A lower bound from overlapping impurity models for a C₂₁H₁₃ cation with one pentagon, three hexagons and one heptagon in the Hubbard model

The neutral parent is C₂₁H₁₃, with the SMILES [CH]1C=CC=CC2=C1C=C1C(=C2)C2=CC=CC3=CC=CC1=C23. Its 21 carbons, numbered in that order, have one π orbital each, and the 25 bonds are 1–2–…–11, 12–13–…–21, 1–7, 6–11, 9–20, 10–12, 12–21 and 16–21. The Hamiltonian is H = −t Σ hᵢⱼ + U Σ nᵢ↑nᵢ↓, where hᵢⱼ = Σσ (c†ᵢσ cⱼσ + h.c.) hops along a bond. Here t = 1 and U = 3, so energies are in units of t.

We bound E₀, the lowest energy of this finite lattice model with 20 π electrons, by writing H as small impurity models plus free electrons.

Bounds are rounded outwards (lower ones down, upper ones up). Gaps and their percentages come from the printed numbers.

The Hückel levels are −2.590, −2.219, −1.814, −1.721, −1.442, −1.414, −1 (twice), −0.852, −0.558, 0.216, 0.334, 0.703, 1 (twice), 1.414, 1.494, 1.829, 1.869, 2.372 and 2.376, so 20 free electrons close a shell below a gap of 0.774. The best determinant found, which breaks spin symmetry with |n↑ − n↓| up to 0.59, gives −15.206 and a matrix-product state of bond dimension 320 gives E₀ ≤ −17.780. The difference, 2.574, serves as the correlation energy.

Let P be the spin-summed density matrix of free electrons at a temperature τ. For τ = 0.7, the best of seven tried for single atoms, the chemical potential is −0.14 and the occupations, each rounded from its full value, are 1.94, 1.90, 1.83, 1.81, 1.73, 1.72, 1.54 (×2), 1.47, 1.29, 0.75, 0.67, 0.46, 0.33 (×2), 0.19, 0.18, 0.11 (×2) and 0.05 (×2). In P, atom i is tied to just one other orbital, its bath fᵢ ∝ Σ Pᵢⱼcⱼ over j ≠ i. Since 3n↑n↓ = 1.5(n − 1)² + 1.5(n − 1), we take from H, for each atom, the two-orbital piece 1.5(nᵢ − 1)² − vΣσ(c†ᵢσfᵢσ + h.c.) + a(nᵢ − 1) + b(Σσ f†ᵢσfᵢσ − 1), with fᵢ normalized. What remains has no interaction, and the lowest energies of all the parts add up to a lower bound, although the fᵢ overlap. A piece's lowest energy is taken over all electron numbers. Below, fᵢ is row i of 100P, rounded and without its smallest entries, for the first of the equivalent atoms; v, a and b are tuned; and the slack is the piece's mean in the symmetry-averaged trial state less its bound.

atoms | fᵢ ∝ | v | a | b | energy ≥ | slack
1, 5 | 50c₂ + 45c₇ − 6c₄ − 5c₅ − 4c₉ − 4c₁₁ + 3c₃ + 2c₆ + 2c₈ | 0.57 | 0.51 | 0.16 | −0.6278 | 0.111
2, 4 | 50c₁ + 49c₃ − 6c₅ − 5c₆ − 5c₈ + 3c₄ + 2c₇ | 0.53 | 0.48 | 0.17 | −0.5586 | 0.099
3 | 49c₂ + 49c₄ − 5c₆ − 5c₇ + 3c₁ + 3c₅ | 0.63 | 0.49 | 0.2 | −0.7257 | 0.108
6, 7 | 46c₁₁ + 45c₅ + 42c₇ − 8c₉ − 5c₂ − 5c₃ − 3c₁₂ + 2c₁ + 2c₄ | 0.65 | 0.44 | 0.14 | −0.7609 | 0.121
8, 11 | 47c₉ + 46c₇ − 9c₁₁ − 5c₂ − 5c₁₉ − 4c₅ − 4c₁₂ − 4c₂₁ + 2c₁ + 2c₁₀ + 2c₂₀ | 0.47 | 0.54 | 0.22 | −0.4626 | 0.114
9, 10 | 47c₈ + 42c₁₀ + 41c₂₀ − 8c₆ − 4c₁ − 4c₁₃ − 4c₁₈ − 3c₁₂ − 3c₁₆ − 3c₂₁ + 2c₁₁ + 2c₁₉ | 0.63 | 0.54 | 0.42 | −0.7180 | 0.111
12, 20 | 46c₁₃ + 43c₂₁ + 41c₁₀ − 9c₁₅ − 4c₈ − 4c₁₉ − 3c₆ − 3c₉ − 3c₁₇ + 2c₁₁ − 2c₂₀ | 0.6 | 0.54 | 0.41 | −0.6670 | 0.122
13, 19 | 50c₁₄ + 46c₁₂ − 9c₁₆ − 5c₁₁ − 4c₉ − 4c₂₀ + 2c₁₀ + 2c₁₅ + 2c₁₈ | 0.51 | 0.43 | 0.26 | −0.5190 | 0.095
14, 18 | 50c₁₃ + 50c₁₅ − 9c₂₁ − 5c₁₇ − 4c₁₀ + 2c₁₉ | 0.61 | 0.4 | 0.22 | −0.6857 | 0.077
15, 17 | 50c₁₄ + 46c₁₆ − 9c₁₂ − 5c₁₈ − 3c₂₀ + 2c₁₃ + 2c₁₇ | 0.48 | 0.52 | 0.31 | −0.4726 | 0.107
16 | 46c₁₅ + 46c₁₇ + 43c₂₁ − 9c₁₃ − 9c₁₉ − 3c₉ − 3c₁₀ | 0.72 | 0.42 | 0.3 | −0.8753 | 0.097
21 | 43c₁₂ + 43c₁₆ + 43c₂₀ − 9c₁₄ − 9c₁₈ − 4c₈ − 4c₁₁ − 3c₉ − 3c₁₀ | 0.61 | 0.49 | 0.38 | −0.6835 | 0.110

The 21 pieces add up to at least −13.2289. H's one-body matrix less theirs has eigenvalues e = −2.14647, −1.54953, −1.28103, −1.25427, −0.94405, −0.93377, −0.74656, −0.67987, −0.63658, −0.63385, −0.63241, −0.62663, −0.62299, −0.61565, −0.60105, −0.59343, −0.58903, −0.37309, −0.25167, −0.07829 and 0.09022, and the remainder is Σ e(n − 1) over those orbitals, plus (U/2)(20 − 21) = −1.5. With 20 electrons Σ e(n − 1) is at least −5.912, so E₀ ≥ −1.5 − 5.912 − 13.2289 = −20.6409. The 21 pieces' slacks add up to 2.229, which is 78% of the 2.8609 between this and the upper bound. The pieces take so much hopping that the gap at the Fermi level shrinks from 0.774 to almost nothing in the remainder.

With P unrounded, τ sets how far the baths reach. A piece can also be a bond with its baths (orthogonalized to it and each other), any one-body terms and tuned shares of U. Each bound is found and verified in about 0.3 s for atoms and 1.4 s for bonds, and gaps are shares of the correlation energy.

τ | neighbours' share of Σ Pᵢⱼ², i ≠ j | E₀ ≥ from 21 atoms | gap | E₀ ≥ from 25 bonds | gap
0.1 | 84% | −22.228 | 173% | −20.281 | 97%
0.2 | 87% | −21.792 | 156% | −19.998 | 86%
0.3 | 90% | −21.306 | 137% | −19.661 | 73%
0.5 | 95% | −20.720 | 114% | −19.241 | 57%
0.7 | 97% | −20.590 | 109% | −19.051 | 49%
1 | 99% | −20.704 | 114% | −19.006 | 48%
2 | 99.9% | −21.107 | 129% | −19.304 | 59%

Without baths, the bounds and gaps are −29.214 (444%) for atoms, −26.019 (320%) for bonds, −22.374 (178%) for triples and −20.253 (96%) for connected sets of four. At best, −19.006 ≤ E₀ ≤ −17.780. At other U, the best of those temperatures give:

U | best determinant | E₀ ≤ | τ | E₀ ≥ from atoms | gap | τ | E₀ ≥ from bonds | gap
0.5 | −26.828 | −26.905 | 0.1 | −27.099 | 252% | 0.1 | −26.978 | 95%
1 | −24.438 | −24.755 | 0.3 | −25.449 | 219% | 0.1 | −25.034 | 88%
2 | −19.661 | −20.942 | 0.5 | −22.721 | 139% | 0.7 | −21.737 | 62%
4 | −12.193 | −15.255 | 1 | −18.893 | 119% | 1 | −16.823 | 51%
8 | −6.935 | −9.706 | 2 | −14.615 | 177% | 2 | −12.154 | 88%